A one-dimensional cluster ABCD with contact forces

The real line holds one particle A of mass 1, one particle B of mass 2, one particle C of mass 2 and a fixed centre D. H = Σpᵢ²/2mᵢ + Σgᵢⱼδ(xᵢ − xⱼ) over six pairs (ħ = 1), where g(AB) = 2, g(AC) = −1, g(AD) = −1, g(BC) = −1, g(BD) = 0 and g(CD) = −1. Is ABCD stable, and where is the bottom E of its spectrum?

Decimal bounds are rounded outwards (lower ones down, upper ones up). Percentages come from the printed bounds.

A pair of reduced mass μ has the cusp exp(−κ|x|), with κ = −μg: κ(AB) = −2 × 2/3 = −4/3, κ(AC) = 1 × 2/3 = 2/3, κ(AD) = 1 × 1 = 1, κ(BC) = 1 × 1 = 1, κ(BD) = 0 × 2 = 0 and κ(CD) = 1 × 2 = 2. So AC is bound at −½ × 2/3 × 1 = −1/3, AD is bound at −½ × 1 × 1 = −1/2, BC is bound at −½ × 1 × 1 = −1/2 and CD is bound at −½ × 2 × 1 = −1.

Share each particle's kinetic energy equally among its attractive pairs (two for A, one for B, three for C), which then have reduced masses μ(AC) = 3/2, μ(AD) = 2, μ(BC) = 3/2 and μ(CD) = 6. Dropping the AB repulsion leaves E ≥ −Σμg²/2 = −11/2 = −5.5000.

Barta: E is at least the least Hψ/ψ of any positive ψ. The product ψ of the six cusps cancels every δ, and decays in each gap at the rate a = Σκ of the pairs spanning it. With vᵢ = −∂ᵢ ln ψ/mᵢ, the twelve orderings up to reflection have
ordering | a | v | Hψ/ψ = −Σ½mv²
ABCD | 1/3, 8/3, 3 | −1/3, −7/6, −1/6, 0 | −13/9
ABDC | 1/3, 8/3, 11/3 | −1/3, −7/6, 0, 11/6 | −43/9
ACBD | 1/3, 8/3, 3 | −1/3, −7/6, −1/6, 0 | −13/9
ACDB | 1/3, 8/3, −1/3 | −1/3, −7/6, 0, −1/6 | −13/9
ADBC | 1/3, 4/3, 11/3 | −1/3, 0, −7/6, 11/6 | −43/9
ADCB | 1/3, 4/3, −1/3 | −1/3, 0, 5/6, −1/6 | −7/9
BACD | −1/3, 8/3, 3 | 1/6, −3, −1/6, 0 | −41/9
BADC | −1/3, 8/3, 11/3 | 1/6, −3, 0, 11/6 | −71/9
BCAD | −1/3, 4/3, 3 | 1/6, −5/6, −5/3, 0 | −19/9
BDAC | −1/3, 8/3, 11/3 | 1/6, 0, −1, 11/6 | −35/9
CABD | 11/3, 8/3, 3 | −11/6, 1, −1/6, 0 | −35/9
CBAD | 11/3, 4/3, 3 | −11/6, 7/6, −5/3, 0 | −55/9
The least value, in BADC, proves E ≥ −71/9 ≥ −7.8889. The rate between B and ACD is −1/3, so ψ is not normalizable and is no trial state.

The v need not be a gradient. Squaring ∂ᵢ + mᵢvᵢ proves E ≥ −max Σ½mv² whenever the separation speeds of two neighbours, before and after their exchange, add up to at least −2g: −4 for AB, 2 for AC, 2 for AD, 2 for BC, 0 for BD and 2 for CD. The centre D keeps v = 0. The optimum rounds to this, with v reversed and negated in mirror images.
ordering | v | Σ½mv²
ABCD | −0.08, −1.4, −0.82, 0 | 2.6356
ABDC | 0, −1.12, 0, 1.19 | 2.6705
ACBD | −0.96, −1.46, −0.02, 0 | 2.5928
ACDB | −1.82, −1.05, 0, 0 | 2.7587
ADBC | −0.73, 0, −1.11, 1.11 | 2.73065
ADCB | −1.61, 0, 0.95, 0.73 | 2.73145
BACD | −0.01, −2.06, −0.8, 0 | 2.7619
BADC | 0, −1.6, 0, 1.2 | 2.72
BCAD | −1.16, −1.13, −0.39, 0 | 2.69855
BDAC | 0, 0, 0.4, 1.63 | 2.7369
CABD | −1.18, 1.41, −0.15, 0 | 2.40895
CBAD | −0.99, 0.98, −1.27, 0 | 2.74695
In BADC, for instance, BA has −1.6 − 1.12 = −2.72 with ABDC, AD has 1.6 + 0.4 = 2 with BDAC and DC has 1.2 + 0.8 = 2 with BACD. Hence E ≥ −2.7619.

For an upper bound, let the rate in a gap depend freely on the two groups that it separates: a = 1.6 for A–BCD, 0.01 for B–ACD, 2.6 for C–ABD, 3.2 for D–ABC, 1.6 for AB–CD, 3.2 for AC–BD and 2.6 for AD–BC.
ordering | probability, rounded to sum to 1 | v | Σ½mv² | contacts Σga
ABCD | 0.0011 | −1.6, 0, −0.8, 0 | 1.920 | 3.2 − 1.6 − 3.2 = −1.6
ABDC | 0.0014 | −1.6, 0, 0, 1.3 | 2.970 | 3.2 − 2.6 = 0.6
ACBD | 0.0006 | −1.6, −0.8, 0, 0 | 1.920 | −1.6 − 3.2 = −4.8
ACDB | 0.1749 | −1.6, −0.8, 0, 0.005 | 1.920 | −1.6 − 3.2 = −4.8
ADBC | 0.0008 | −1.6, 0, 0, 1.3 | 2.970 | −1.6 − 2.6 = −4.2
ADCB | 0.2152 | −1.6, 0, 1.295, 0.005 | 2.957 | −1.6 − 2.6 − 0.01 = −4.21
BACD | 0.1749 | −0.005, −1.59, −0.8, 0 | 1.904 | 0.02 − 1.6 − 3.2 = −4.78
BADC | 0.2152 | −0.005, −1.59, 0, 1.3 | 2.954 | 0.02 − 1.6 − 2.6 = −4.18
BCAD | 0.1076 | −0.005, −1.295, −0.6, 0 | 1.857 | −0.01 − 2.6 − 3.2 = −5.81
BDAC | 0.1076 | −0.005, 0, 0.6, 1.3 | 1.870 | −3.2 − 2.6 = −5.8
CABD | 0.0003 | −1.3, −0.6, 0, 0 | 1.870 | −2.6 + 6.4 = 3.8
CBAD | 0.0004 | −1.3, 0, −0.6, 0 | 1.870 | −2.6 + 5.2 − 3.2 = −0.6
The unrounded entries give E ≤ −2.3834, and sums of 3, 8 and 24 such functions give −2.3899, −2.3975 and −2.4062 (1.1 s).

Against E ≤ −2.4062, relative gaps are 129% for shared kinetic energy, 228% for Barta and 14% for the unrounded v, whose bound is −2.7370 (30 ms). Dropping the AB repulsion lowers that to −3.173.

The same bound on the fragments gives thresholds of at least −2.4279 for B + ACD, at least −1.7349 for A + BCD, −1 for AB + CD, −1 for AD + BC, at least −0.7006 for D + ABC, at least −0.5001 for C + ABD and −1/3 for AC + BD. The upper bound is not below the value for B + ACD, so stability is left open.